LiHe⁴⁺ at a bond length of 5 in a trap, lowest π state: a short moment bootstrap, with its complete proof

An electron moves around two fixed nuclei on the z axis: A, of charge 3, at z = −2.5, and B, of charge 2, at z = 2.5. Its distances are a from A, b from B and r from the origin. A harmonic trap of frequency 0.8 is centred on the origin. E is the lowest level with angular momentum 1 about the z axis. In atomic units, without the constant Coulomb energy between A and B,
  H = −∇²/2 + V, with V = −3/a − 2/b + 8r²/25.
A large variational calculation gives a computed E, which guides the searches but is not used in the proofs. The task is to bound E from both sides without a basis set, by a proof that can be checked by hand.

Use the prolate spheroidal coordinates λ = (a + b)/5 and μ = (a − b)/5, and let p = λ² − μ², so that λ ≥ 1, −1 ≤ μ ≤ 1 and V = 2(−1 + λ² + μ²) − 2λ/p + 2μ/(5p). The lowest state is unique and has no nodes beyond those that its symmetry forces, so it is χ times a function of λ and μ, where χ = x + iy. As ∇²χ = 0, ∇²(χf) = χΔf, where Δf = ∇²f + 2∇χ·∇f/χ. Then
  |∇λ|² = 4(λ² − 1)/(25p), |∇μ|² = 4(1 − μ²)/(25p), ∇λ·∇μ = 0, Δλ = 16λ/(25p), Δμ = −16μ/(25p).

Let ψ be the lowest state, ⟨X⟩ the mean of X with weight |ψ|², and g = ∇ ln(ψ/χ). For any function f, ⟨f(H − E)⟩ = 0, which after integrating by parts reads
  ⟨f|g|²/2 + f(V − E) − Δf/4⟩ = 0.
For any vector field Y, integrating by parts gives
  ⟨Y·g + div Y/2⟩ = 0,
where div includes the weight |χ|², so that div(h∇v) = ∇h·∇v + hΔv. Here Y and ∇f must stay bounded near the charges, have no jumps, and grow at most like a power, so that no boundary term is left. The bootstrap keeps a few of these identities, forgets that they come from a wave function, and allows any probability distribution of the configuration and of g that satisfies them. The bound is the lowest energy of any allowed distribution. An identity that this distribution already satisfies can't improve it alone. One that it violates may not either, if other distributions tie with it. To prove a bound, add the identities with multipliers, so that f and Y become sums. Completing the square in g gives
  ⟨f(V − E) − Δf/4 + div Y/2 − |Y|²/(2f)⟩ ≤ 0, provided that f ≥ 0.
So if the function in these brackets is nowhere negative with E₀ in place of E, then (E − E₀)⟨f⟩ ≥ 0, and E ≥ E₀. “Proved” means that this was verified rigorously for all configurations by Bernstein subdivision. Proved bounds are rounded outwards. Limits are for ε → 0⁺, and a vanishing probability can still add to a mean that is large there. The distributions are rounded, so they meet even the kept identities only to within about 3% of their terms.

Each round scans a list of 18 simple identities for single additions, taking each f with its matching Y. It also looks for groups, by adding all the identities up to some degree and, if they gain, dropping the least useful in turn. It sets aside additions that gain too little, are numerically doubtful, or would bring more than 6 new identities or 12 in all. Of the rest it keeps the one with the largest estimate of ln(old gap/new gap)/(n + 1), even if another has a better bound. Here n is the number of identities added, and the gap is to the computed E. Any other additions shown are picked afterwards, and only if their bounds are worse and don't nearly tie. The tests on the distributions also come afterwards, and play no part in the choice.

Start with (1) and (2):
  (1) f = 1: ⟨|g|²⟩/2 + 2⟨−1 + λ² + μ²⟩ − 2⟨λ/p⟩ + 2⟨μ/p⟩/5 − E = 0.
  (2) Y = ∇λ: ⟨∇λ·g⟩ + 8⟨λ/p⟩/25 = 0.
With f = 1 and Y = 8∇λ, E ≥ −1.73 is proved.
The allowed distribution with the lowest energy is about this one (computed), which no wave function has:
  probability 1 at λ = 1.133, μ = −1 (on the axis, 0.33 from A), with g = −8∇λ

Round 1. Some of the candidate identities, tested on this distribution with E = −1.73:
  (3) Y = μ∇λ: ⟨μ∇λ·g⟩ + 8⟨λμ/p⟩/25 = 0.
    Here the left side is 1.28 − 1.28 ≈ 0.00.
  (4) Y = ∇μ: ⟨∇μ·g⟩ − 8⟨μ/p⟩/25 = 0.
    Here the left side is 0 + 1.13 ≈ 1.13.
  (5) Y = μ∇μ: ⟨μ∇μ·g⟩ + 2⟨1/p⟩/25 − 2⟨μ²/p⟩/5 = 0.
    Here the left side is 0 + 0.28 − 1.41 ≈ −1.13.
  (6) Y = λμ∇λ: ⟨λμ∇λ·g⟩ + 2⟨λ²μ/p⟩/5 − 2⟨μ/p⟩/25 = 0.
    Here the left side is 1.45 − 1.81 + 0.28 ≈ −0.08.
  (7) Y = λ∇λ: ⟨λ∇λ·g⟩ + 2⟨λ²/p⟩/5 − 2⟨1/p⟩/25 = 0.
    Here the left side is −1.45 + 1.81 − 0.28 ≈ 0.08.
Adding identities to those kept so far would give (computed):
  (3): no gain (meaning under about 1% of what is left to gain)
  (4): E ≥ −0.42
  (5): E ≥ −0.21
  (6): E ≥ −1.61
  (7): E ≥ −1.43
Keep (5). With f = 1 and Y = 7∇λ − 1.5μ∇μ, E ≥ −0.22 is proved.
The allowed distribution with the lowest energy is about this one (computed), which no wave function has:
  probability 0.94 at λ = 1.16, μ = −0.1 (2.7 from A), with g = −7∇λ − 0.15∇μ
  probability 0.06 at λ = 1.16, μ = −1 (on the axis, 0.40 from A), with g = −7∇λ − 1.5∇μ

Round 2. Some of the candidate identities, tested on this distribution with E = −0.22:
  (7) as above.
    Here the left side is −0.394 + 0.472 − 0.070 ≈ 0.008.
  (4) as above.
    Here the left side is −0.0167 + 0.0781 ≈ 0.0614.
Adding identities to those kept so far would give (computed):
  (7): E ≥ −0.10
  (4): E ≥ −0.19
Keep (7). With f = 1 and Y = (1.9 + 4.4λ)∇λ − 1.22μ∇μ, E ≥ −0.11 is proved.
The allowed distribution with the lowest energy is about this one (computed), which no wave function has:
  probability 0.85 at λ = 1.22, μ = −0.1 (2.8 from A), with g = −7.27∇λ − 0.12∇μ
  probability 0.14 at λ = 1, μ = −0.1 (between A and B, 2.3 from A), with g = −6.3∇λ − 0.12∇μ
  probability 0.01 at λ = 1.18, μ = −0.1 (2.7 from A), with g = −7.09∇λ − 0.12∇μ
  probability 0.35ε at λ = 1, μ = ε − 1 (at A), with g = −6.3∇λ − 1.2∇μ

Round 3. Some of the candidate identities, tested on this distribution with E = −0.11:
  (4) as above.
    Here the left side is −0.0138 + 0.0792 ≈ 0.0654.
  (8) Y = μ²∇μ: ⟨μ²∇μ·g⟩ + 4⟨μ/p⟩/25 − 12⟨μ³/p⟩/25 = 0.
    Here the left side is −0.0001 − 0.0396 + 0.0843 ≈ 0.0446.
  (3) as above.
    Here the left side is 0.0330 − 0.0832 ≈ −0.0502.
Adding identities to those kept so far would give (computed):
  (4): E ≥ −0.082
  (8): E ≥ −0.051
  (3): no gain
Keep (8). The optimum is near f = 1 and Y = (1.76 + 4.48λ)∇λ + (1.25μ² − 0.0142μ)∇μ.
The search goes on, and adds identities in one more round. A short proof is then sought for each round in turn, from the last back, and this is the latest round that gives one. The best bound proved along the way, by Bernstein subdivision, is E ≥ −0.004, with f = 1 + 0.824μ and Y = (1.69 + 4.5λ + 1.4μ + 3.7λμ)∇λ + (0.6 + 0.89μ + μ²)∇μ.

For a short proof, settle for E₀ = −0.07. Try larger and larger scales for the multipliers, rounding them to whole numbers one at a time and optimizing the rest again. The shortest proof found has f = 8 and Y = (14 + 36λ)∇λ + (10μ² − μ)∇μ. Then
  Δf = 0
  div Y = −4(37 − 56λ − 20μ − 180λ² − 5μ² + 60μ³)/(25p)
  |Y|² = 4(14 + 36λ)²(λ² − 1)/(25p) + 4(1 − μ²)(10μ² − μ)²/(25p)
  U = f(V − E₀) − Δf/4 + div Y/2 = −0.08(37 + 144λ − 60μ + 193p − 180λ² − 5μ² − 200λ²p + 60μ³ − 200μ²p)/p
No term of f is negative, so it remains to show that 2fU ≥ |Y|². Multiply by D = 25(λ² − μ²), which is positive:
  2DU = −148 − 576λ + 240μ − 52λ² + 792μ² − 240μ³ + 800λ⁴ − 800μ⁴
  D|Y|² = −784 − 4032λ − 4400λ² + 4μ² + 4032λ³ − 80μ³ + 5184λ⁴ + 396μ⁴ + 80μ⁵ − 400μ⁶
  N = D(2fU − |Y|²) = −400 − 576λ + 1920μ + 3984λ² + 6332μ² − 4032λ³ − 1840μ³ + 1216λ⁴ − 6796μ⁴ − 80μ⁵ + 400μ⁶
N/(Df²) is lowest near λ = 1.3, μ = −0.15, so try simple squares, including some that are small there, along with factors that can't be negative in any configuration, and choose among them by linear programming:
  N = 20(1 + 6μ)²(1 − μ²)(24 + μ²)/3 + 96λ(3 − 2λ)²(λ − 1) + 187(3 − 2λ)²(λ² − 1)/3 + 92λ²(3 − 2λ)²/3 + 640μ²(1 − μ²)² + 460λ(λ − 1)³ + 1 + λ²/3 + 256μ²/3 + 32μ⁴/3
In the final forms, every term is a product of squares and of factors that are nonnegative in the allowed ranges, so N ≥ 0 everywhere, and E ≥ −0.07.

For an upper bound, try ψ = χP exp(−S), with S = αλ and P a polynomial. With the parameters optimized (computed), a constant polynomial gives 0.194.
For one more term in it, 11 candidates are tried. The best, and a few of those that do clearly worse, would give:
  μ³: 0.168
  (1 − μ²)(λ² − 1): 0.169
  λ²: 0.187
  μ: 0.144
  λμ: 0.146
Keep μ.
The other 10 are tried for the next term, and are listed in the same way:
  λ²: 0.142
  μ²: 0.132
  λμ²: 0.133
  λμ: 0.144
  μ³: 0.143
Keep μ².

Take S = 7λ and P = 2 − μ − μ². By the variational principle E ≤ ⟨WP² + |∇P|²/2⟩/⟨P²⟩, where ⟨X⟩ is now the mean of X with weight |χ|² exp(−2S). Here
  W = V + ΔS/2 − |∇S|²/2 = 98/(25p) − 2 + 6λ/(25p) + 2μ/(5p) − 98λ²/(25p) + 2λ² + 2μ²
  P² = 4 − 4μ − 3μ² + 2μ³ + μ⁴
  |∇P|²/2 = 2(1 + 4μ + 3μ² − 4μ³ − 4μ⁴)/(25p)
The volume element times |χ|² is proportional to (1 − μ²)(λ² − 1)(λ² − μ²), with μ from −1 to 1 and λ from 1 to ∞. Every integrand is then a polynomial times exp(−kλ), and the integrals Aₙ of λⁿ exp(−kλ) obey Aₙ = A₀ + nAₙ₋₁/k.
With the exact means, ⟨P²⟩ ≈ 3.580 and ⟨WP² + |∇P|²/2⟩ ≈ 0.4776, which proves E ≤ 0.134.

Together, −0.07 ≤ E ≤ 0.134, a window of 0.204.